Casimir bounds for Fe₇ as a sulfide-bridged trigonal prism with one end capped

Sites 1, 5, 6, 7 are Fe²⁺ (s = 2); sites 2, 3, 4 are Fe³⁺ (s = 5/2). H = Σ J Sᵢ·Sⱼ over 12 bonds (model values, cm⁻¹):
J = 250 on 1–2, 1–3, 1–4, 2–3, 2–4, 3–4
J = 150 on 2–5, 3–6, 4–7, 5–6, 5–7, 6–7
Bound E₀, the lowest of its 135,000 energies, by splitting H into solvable pieces.

Bounds are rounded outwards (lower ones down, upper ones up). Gaps, the slack and its shares come from the printed numbers.

If H is a sum of pieces, E₀ is at least the sum of their lowest eigenvalues. S(A) sums the spins on the sites A, so S(A)² = Σ s(s+1) + 2Σ Sᵢ·Sⱼ. Two such spins of sizes a and b, coupled to c (written a ⊗ b → c), have S(A)·S(B) = [c(c+1) − a(a+1) − b(b+1)]/2. Images are under the 6 symmetries generated by (3 4)(6 7) and (2 3)(5 6).

Minimizing each bond, E₀ ≥ −3×250×2×(5/2 + 1) − 3×250×(5/2)×(5/2 + 1) − 3×150×2×(5/2 + 1) − 3×150×2×(2 + 1) = −17662.5. That would need S₂·S(1,3,4,5) = −2×7 − 2×8.75 = −31.5, below its minimum −25.

A star is a site with some of its neighbours. A linear program shares the couplings among stars:
  75 S₂·S(1,3,4,5) ≥ −75×(5/2)×(9 + 1) = −1875; likewise S₃·S(1,2,4,6) and S₄·S(1,2,3,7)
  125 S₁·S(2,3,4) ≥ −125×2×(15/2 + 1) = −2125
  50 S₂·S(1,3,4) ≥ −50×(5/2)×(7 + 1) = −1000; likewise S₃·S(1,2,4) and S₄·S(1,2,3)
  75 S₅·S(2,6,7) ≥ −75×2×(13/2 + 1) = −1125; likewise S₆·S(3,5,7) and S₇·S(4,5,6)
Pairs in several pieces get their full J: 125 + 75 + 50 = 250 on 1–2; 2×75 + 2×50 = 250 on 2–3; 2×75 = 150 on 2–5, 5–6 (and pairs equivalent by symmetry). So E₀ ≥ −3×1875 − 2125 − 3×1000 − 3×1125 = −14125. No weights do better: ⟨Sᵢ·Sⱼ⟩ = −17/3 on 1–2, 1–3, 1–4; −43/6 on 2–3, 2–4, 3–4; −5 on 2–5, 3–6, 4–7, 5–6, 5–7, 6–7 obeys all such inequalities at this energy. But it makes S(1,2,3,4)² = 32.25 + 2×(−3×17/3 − 3×43/6) = −44.75, below its minimum 0.75.

Adding triangles and tetrahedra:
  125 S(1,2,3,4)² ≥ 125×(1/2)×(3/2) = 93.75
  75 S(5,6,7)² ≥ 0
  150 S₂·S₅ ≥ −150×2×(5/2 + 1) = −1050; likewise S₃·S₆ and S₄·S₇
Subtract the squares' s(s+1) terms, 350×6 + 375×8.75 = 5381.25. So E₀ ≥ 93.75 − 3×1050 − 5381.25 = −8437.5. Bicliques such as S(1,2)·S(3,4) gain nothing.

S(A)², S(B)² and S(A)·S(B) commute, so mixed pieces are solvable too, bonded or not:
  9 S(1…7)² ≥ 9×(1/2)×(3/2) = 6.75
  78 S₂·S(1,3,4,5) + 19 S(1,3,4,5)² is least at 5/2 ⊗ 5 → 5/2: 78×(−15) + 19×30 = −600 [3 images]
  −58 S₅·S(1,3,4) + 19 S(1,3,4)² is least at 2 ⊗ 3 → 5: −58×6 + 19×12 = −120 [3 images]
  50 S₅·S(2,6,7) + 9 S(2,6,7)² is least at 2 ⊗ 11/2 → 7/2: 50×(−13) + 9×35.75 = −328.25 [3 images]
  2 S₁·S(2,5) + 2 S(2,5)² is least at 2 ⊗ 3/2 → 1/2: 2×(−4.5) + 2×3.75 = −1.5 [3 images]
  −16 S₂·S(6,7) + 7 S(6,7)² is least at 5/2 ⊗ 2 → 9/2: −16×5 + 7×6 = −38 [3 images]
Pairs in several pieces get their full J: 78 + 4×38 + 18 + 2 = 250 on 1–2; 38 + 18 + 2 − 58 = 0 on 1–5; 2×78 + 2×38 + 18 = 250 on 2–3; 78 + 50 + 18 + 4 = 150 on 2–5; 38 + 2×18 − 16 − 58 = 0 on 2–6; 2×50 + 2×18 + 14 = 150 on 5–6 (and pairs equivalent by symmetry). Subtract the squares' s(s+1) terms, 309×6 + 288×8.75 = 4374. So E₀ ≥ 6.75 − 3×600 − 3×120 − 3×328.25 − 3×1.5 − 3×38 − 4374 = −7630.5.

Any state's mean energy bounds E₀ from above. A collinear state with 3, 4, 5 down frustrates 1–2, 3–4, 6–7 and gives −2×1562.5 − 2×1250 − 3×750 − 2×600 + 600 + 1250 + 1562.5 = −5662.5. In a coupled state Sᵢ acts as gᵢS(A) (projection theorem), with g = 1 at first. Joining A to B adds the energy K times the product S(A)·S(B), where K = Σ J gᵢgⱼ over the bonds between them:
  Align S(1,7) to 4: g = 1/2.
  Align S(3,5) to 9/2: g = 4/9 for s = 2 and 5/9 for s = 5/2.
  S₂ with S(3,5), 5/2 ⊗ 9/2 → 2: product (6 − 8.75 − 24.75)/2 = −13.75, K = 250×(5/9) + 150×(4/9) = 1850/9, energy −50875/18; g scales by (8.75 − 13.75)/6 = −5/6 and 11/6.
  S(2,3,5) with S₆, 2 ⊗ 2 → 1: product (2 − 6 − 6)/2 = −5, K = 150×(55/54) + 150×(22/27) = 275, energy −1375; g scales by 1/2 and 1/2.
  S(1,7) with S₄, 4 ⊗ 5/2 → 3/2: product (3.75 − 20 − 8.75)/2 = −12.5, K = 250×(1/2) + 150×(1/2) = 200, energy −2500; g scales by (20 − 12.5)/3.75 = 2 and −1.
  S(1,4,7) with S(2,3,5,6), 3/2 ⊗ 1 → 1/2: product (0.75 − 3.75 − 2)/2 = −2.5, K = 250×(−5/12) + 250×(55/108) + 250×(−1)×(−5/12) + 250×(−1)×(55/108) + 150×(11/27) + 150×(1/2) = 1225/9, energy −6125/18.
So E₀ ≤ −50875/18 − 1375 − 2500 − 6125/18 = −21125/3, with S = 1/2.

method | certified E₀ | relative gap to −7389.4
12 bonds | ≥ −17662.5 | 139%
+ 49 stars | ≥ −14125.0 | 91%
+ 6 triangles and tetrahedra | ≥ −8437.5 | 14%
+ 6 bicliques | ≥ −8437.5 | 14%
16 pieces as above | ≥ −7630.5 | 3.3%
best mixed pieces found (<0.1 s) | ≥ −7622.5 | 3.2%
SDP, ⟨O†O⟩ ≥ 0 for O linear in the spins (6 moments, <0.1 s) | ≥ −8561.3 | 16%
SDP, O quadratic (56 moments, <0.1 s) | ≥ −7545.3 | 2.1%
collinear | ≤ −5662.5 | 23%
coupled | ≤ −7041.6 | 4.7%
matrix-product state (47 multiplets kept, S = 1/2, 0.8 s) | ≤ −7389.4 | 0

Uncertified ⟨Sᵢ·Sⱼ⟩, averaged over images, in the matrix-product state (coupled state in brackets): −1.91 (−2.16) on 1–2, −2.97 (−2.47) on 2–3, −5.84 (−5.82) on 2–5, −2.45 (−2.11) on 5–6. The last split's slack, −7389.4 + 7630.5 = 241.1, divides among its pieces by how far their means in that state (from unrounded correlations) exceed their minima:
piece | mean | minimum | share with images
−58 S₅·S(1,3,4) + 19 S(1,3,4)² | −96.7 | −120 | 29%
78 S₂·S(1,3,4,5) + 19 S(1,3,4,5)² | −577.8 | −600 | 28%
50 S₅·S(2,6,7) + 9 S(2,6,7)² | −312.6 | −328.25 | 19%
−16 S₂·S(6,7) + 7 S(6,7)² | −23.3 | −38 | 18%
2 S₁·S(2,5) + 2 S(2,5)² | 3.0 | −1.5 | 6%
9 S(1…7)² | 6.75 | 6.75 | 0%